Certified bond orders and charges of a C₁₀H₁₀ dianion with one hexagon in the Hubbard model

The neutral parent is C₁₀H₁₀, with the SMILES [CH2]C(=C)c1cccc([CH2])c1. Its 10 carbons, numbered in that order, have one π orbital each, and the 10 bonds are 1–2–3, 4–5–6–7–8–9, 2–4, 4–10 and 8–10. The Hamiltonian is H = −t Σ hᵢⱼ + U Σ nᵢ↑nᵢ↓, where hᵢⱼ = Σσ (c†ᵢσ cⱼσ + h.c.) hops along a bond. Here t = 1 and U = 2, so energies are in units of t.

Consider the lowest state of this finite lattice model with 12 π electrons and total spin S = Sᶻ = 0, or the equal mixture if there are several. We bound its expectation values of 12 local operators X, such as h₈₉, n₁, n₆↑n₆↓ and S₆·S₇. A bond's order is ⟨hᵢⱼ⟩/2.

Bounds are rounded outwards (lower ones down, upper ones up). Ratios and percentages come from the printed numbers.

The Hückel levels are ±2.243, ±1.693, ±1.192, ±0.827 and 0 (twice), so 12 free electrons close a shell below a gap of 0.827. A Lanczos vector of spin 0 over 44,100 determinants shows that the lowest singlet has ⟨H⟩ ≤ −5.1428, against −4.5478 for the best determinant found, a correlation energy of 0.5950. So that singlet's ⟨X⟩ lies between the least and greatest values over all moments that obey its ceiling on ⟨H⟩, make ⟨A†B⟩ a positive semidefinite matrix, and have ⟨A†Z⟩ = 0 for Z = Σnᵢ − 12 and the total Sᶻ and S⁺. They are also invariant under spin rotations and the symmetry (1↔3). A and B run over 1, cᵢσ, nᵢ, nᵢ↑nᵢ↓, cᵢ↑cᵢ↓ and the spins Sᵢ and the families below, together with adjoints, spin-rotated images and i ↔ j.

level | added | moments | ⟨H⟩ ≥ | room under the ceiling | room/correlation energy | seconds for all X
1 | nᵢ↓cᵢ↑ on the 10 atoms | 386 | −5.5253 | 0.3825 | 64% | 3.3
2 | Sᶻᵢcⱼ↑ + S⁻ᵢcⱼ↓ on the 10 bonds | 778 | −5.3008 | 0.1580 | 27% | 13
3 | Sᶻᵢcₖ↑ + S⁻ᵢcₖ↓ on the 13 pairs i, k two bonds apart; c†ᵢσ cⱼσ′ and cᵢσ cⱼσ′ on the 10 bonds | 1970 | −5.2321 | 0.0893 | 15% | 100
4 | stationarity conditions, ⟨[H, A†B]⟩ = 0, true of any eigenstate, for A and B of the form cᵢ↑ or nᵢ↓cᵢ↑ | 2057 | −5.2297 | 0.0869 | 15% | 160

Each end of each interval on ⟨X⟩ has its own verified certificate.

X | free electrons | level 1 | level 2 | level 3 | level 4 | symmetry-averaged trial state
h₁₂ | 1.324 | [0.78, 1.42] | [0.96, 1.38] | [1.037, 1.347] | [1.110, 1.289] | 1.232
h₂₄ | 0.697 | [−0.01, 1.36] | [0.27, 1.17] | [0.374, 1.045] | [0.547, 0.879] | 0.698
h₄₅ | 1.190 | [0.25, 1.66] | [0.59, 1.49] | [0.726, 1.400] | [0.867, 1.262] | 1.096
h₄,₁₀ | 1.323 | [0.35, 1.73] | [0.74, 1.60] | [0.904, 1.535] | [1.021, 1.411] | 1.287
h₈₉ | 1.267 | [0.52, 1.80] | [0.92, 1.67] | [1.027, 1.597] | [1.154, 1.466] | 1.367
h₈₉ − h₂₄ | 0.570 | [−0.43, 1.50] | [0.00, 1.19] | [0.166, 1.061] | [0.385, 0.843] | 0.669
n₁ | 1.500 | [0.92, 1.69] | [1.11, 1.58] | [1.215, 1.522] | [1.247, 1.459] | 1.398
n₄ | 1.000 | [0.71, 1.59] | [0.81, 1.36] | [0.872, 1.274] | [1.003, 1.172] | 1.054
n₁↑n₁↓ | 0.563 | [0.02, 0.70] | [0.16, 0.59] | [0.254, 0.546] | [0.284, 0.490] | 0.428
n₆↑n₆↓ | 0.250 | [0.02, 0.63] | [0.07, 0.43] | [0.102, 0.367] | [0.160, 0.301] | 0.219
S₂·S₄ | −0.046 | [−0.60, 0.60] | [−0.25, 0.07] | [−0.183, 0.027] | [−0.167, 0.017] | −0.060
S₆·S₇ | −0.184 | [−0.66, 0.66] | [−0.48, −0.04] | [−0.414, −0.106] | [−0.364, −0.143] | −0.268

Level 2 proves that atom 1 has a negative π charge. Level 3 proves that bond 8–9 has a higher order than 2–4. Level 4 proves that atom 4 has a negative π charge. No level proves that the interaction lowers ⟨n₆↑n₆↓⟩ or that the interaction lowers ⟨S₆·S₇⟩, as in the trial state. Subtracting level 4's intervals of h₈₉ and h₂₄ would give [0.275, 0.919], 1.41 times as wide as bounding the difference itself. Stationarity narrows the intervals by 12% for S₂·S₄ up to 58% for n₄.

A worse trial state raises the ceiling. At level 3 the interval for h₂₄ then grows like this:

ceiling raised by | room | interval | width/√room
0 | 0.0893 | [0.374, 1.045] | 2.2
0.09 | 0.1793 | [0.225, 1.173] | 2.2
0.3 | 0.3893 | [−0.017, 1.366] | 2.2
1 | 1.0893 | [−0.532, 1.708] | 2.1

From the first row to the third, the width goes as the room to the power 0.49, near the ½ expected if the least energy at fixed ⟨X⟩ is quadratic in ⟨X⟩.